Ten impenetrable particles of unequal masses

Point particles of masses 6, 1, 1, 6, 6, 6, 1, 6, 1 and 6 keep that order in a hard box of length 1. H = −Σ(1/mᵢ)∂ᵢ², and ψ vanishes at every contact, so this is a billiard in a 10-simplex. Bound its ground energy E, in units of π².

Bounds are rounded outwards (lower ones down, upper ones up). Percentages come from the printed bounds.

Equal masses m are free fermions with E = 385/m, and adding mass lowers E, so 385/6 ≤ E ≤ 385.

Let s₀, …, s₁₀ be the gaps. Their product φ is positive, and its local energy Hφ/φ, whose minimum is a lower bound (Barta), is 1/(3s₀s₁) + 2/(s₁s₂) + 2/(s₂s₃) + 1/(3s₃s₄) + 1/(3s₄s₅) + 1/(3s₅s₆) + 2/(s₆s₇) + 1/(3s₇s₈) + 2/(s₈s₉) + 1/(3s₉s₁₀). Apply AM–GM with the weights (4, 6, 7, 2, 4, 2, 8, 1, 8, 3)/45. The resulting monomial is least at s = (4, 10, 13, 9, 6, 6, 10, 9, 9, 11, 3)/90, so π²E ≥ 8×45³/(3³·4⁴·6¹⁹·7⁷·8¹⁶·9²⁷·10²⁰·11¹¹·12⁴·13¹³·18³·24⁸)^(1/45), or E ≥ 96.30.

Dropping the kinetic energy of every (k + 1)-th particle turns it into a wall that may stand anywhere. A block between walls costs e/length², and by Hölder the blocks together cost at least (Σ∛e)³. Unequal blocks are triangles and tetrahedra, certified by finite elements. Their e and all cube roots are rounded down.

k | frozen particles | blocks' masses and e | cost
1 | 1, 3, 5, 7, 9 | (1) 1; (6) 1/6; (6) 1/6; (6) 1/6; (6) 1/6 | (1 + 0.550 + 0.550 + 0.550 + 0.550)³ ≥ 32.76
1 | 2, 4, 6, 8, 10 | (6) 1/6; (1) 1; (6) 1/6; (1) 1; (1) 1 | (0.550 + 1 + 0.550 + 1 + 1)³ ≥ 68.92
2 | 1, 4, 7, 10 | (1, 1) 5; (6, 6) 5/6; (6, 1) 2.475 | (1.709 + 0.941 + 1.352)³ ≥ 64.09
2 | 2, 5, 8 | (6) 1/6; (1, 6) 2.475; (6, 1) 2.475; (1, 6) 2.475 | (0.550 + 1.352 + 1.352 + 1.352)³ ≥ 97.71
2 | 3, 6, 9 | (6, 1) 2.475; (6, 6) 5/6; (1, 6) 2.475; (6) 1/6 | (1.352 + 0.941 + 1.352 + 0.550)³ ≥ 73.82
3 | 1, 5, 9 | (1, 1, 6) 8.718; (6, 1, 6) 4.941; (6) 1/6 | (2.058 + 1.703 + 0.550)³ ≥ 80.11
3 | 2, 6, 10 | (6) 1/6; (1, 6, 6) 5.220; (1, 6, 1) 9.806 | (0.550 + 1.734 + 2.140)³ ≥ 86.58
3 | 3, 7 | (6, 1) 2.475; (6, 6, 6) 7/3; (6, 1, 6) 4.941 | (1.352 + 1.326 + 1.703)³ ≥ 84.08
3 | 4, 8 | (6, 1, 1) 8.718; (6, 6, 1) 5.220; (1, 6) 2.475 | (2.058 + 1.734 + 1.352)³ ≥ 136.1

Each particle moves in k of its k + 1 rows, so E ≥ 32.76 + 68.92 ≥ 101.6, E ≥ (64.09 + 97.71 + 73.82)/2 ≥ 117.8 and E ≥ (80.11 + 86.58 + 84.08 + 136.1)/3 ≥ 128.9. From above, try Πsᵃ, with a power a for each gap.

gap | adjacent Σ1/m | a | Σ(1/m)/(2a − 1) | mean s
s₀ | 1/6 | 1 | 1/6 | 3/45 = 0.067
s₁ | 1/6 + 1 = 7/6 | 7/4 | 7/15 | 4.5/45 = 0.100
s₂ | 1 + 1 = 2 | 2 | 2/3 | 5/45 = 0.111
s₃ | 1 + 1/6 = 7/6 | 7/4 | 7/15 | 4.5/45 = 0.100
s₄ | 1/6 + 1/6 = 1/3 | 5/4 | 2/9 | 3.5/45 = 0.078
s₅ | 1/6 + 1/6 = 1/3 | 5/4 | 2/9 | 3.5/45 = 0.078
s₆ | 1/6 + 1 = 7/6 | 7/4 | 7/15 | 4.5/45 = 0.100
s₇ | 1 + 1/6 = 7/6 | 7/4 | 7/15 | 4.5/45 = 0.100
s₈ | 1/6 + 1 = 7/6 | 7/4 | 7/15 | 4.5/45 = 0.100
s₉ | 1 + 1/6 = 7/6 | 7/4 | 7/15 | 4.5/45 = 0.100
s₁₀ | 1/6 | 1 | 1/6 | 3/45 = 0.067

With Σ(2a + 1) = 45 and the fourth column's sum, Dirichlet's integral gives π²E ≤ 44×43×(191/45)/4. A polynomial factor improves on it:

degree | terms | E ≤ | excess over 136.1 | time
0 | 1 | 203.5 | 50% | 9 ms
1 | 11 | 197.3 | 45% | 10 ms
2 | 66 | 182.1 | 34% | 20 ms
3 | 286 | 176.7 | 30% | 0.2 s

So 136.1 ≤ E ≤ 176.7, where the lower bound is the cost of freezing particles 4 and 8, since each row is a bound by itself. The last trial state has the mean gaps (0.057, 0.105, 0.124, 0.105, 0.070, 0.070, 0.103, 0.103, 0.103, 0.103, 0.057).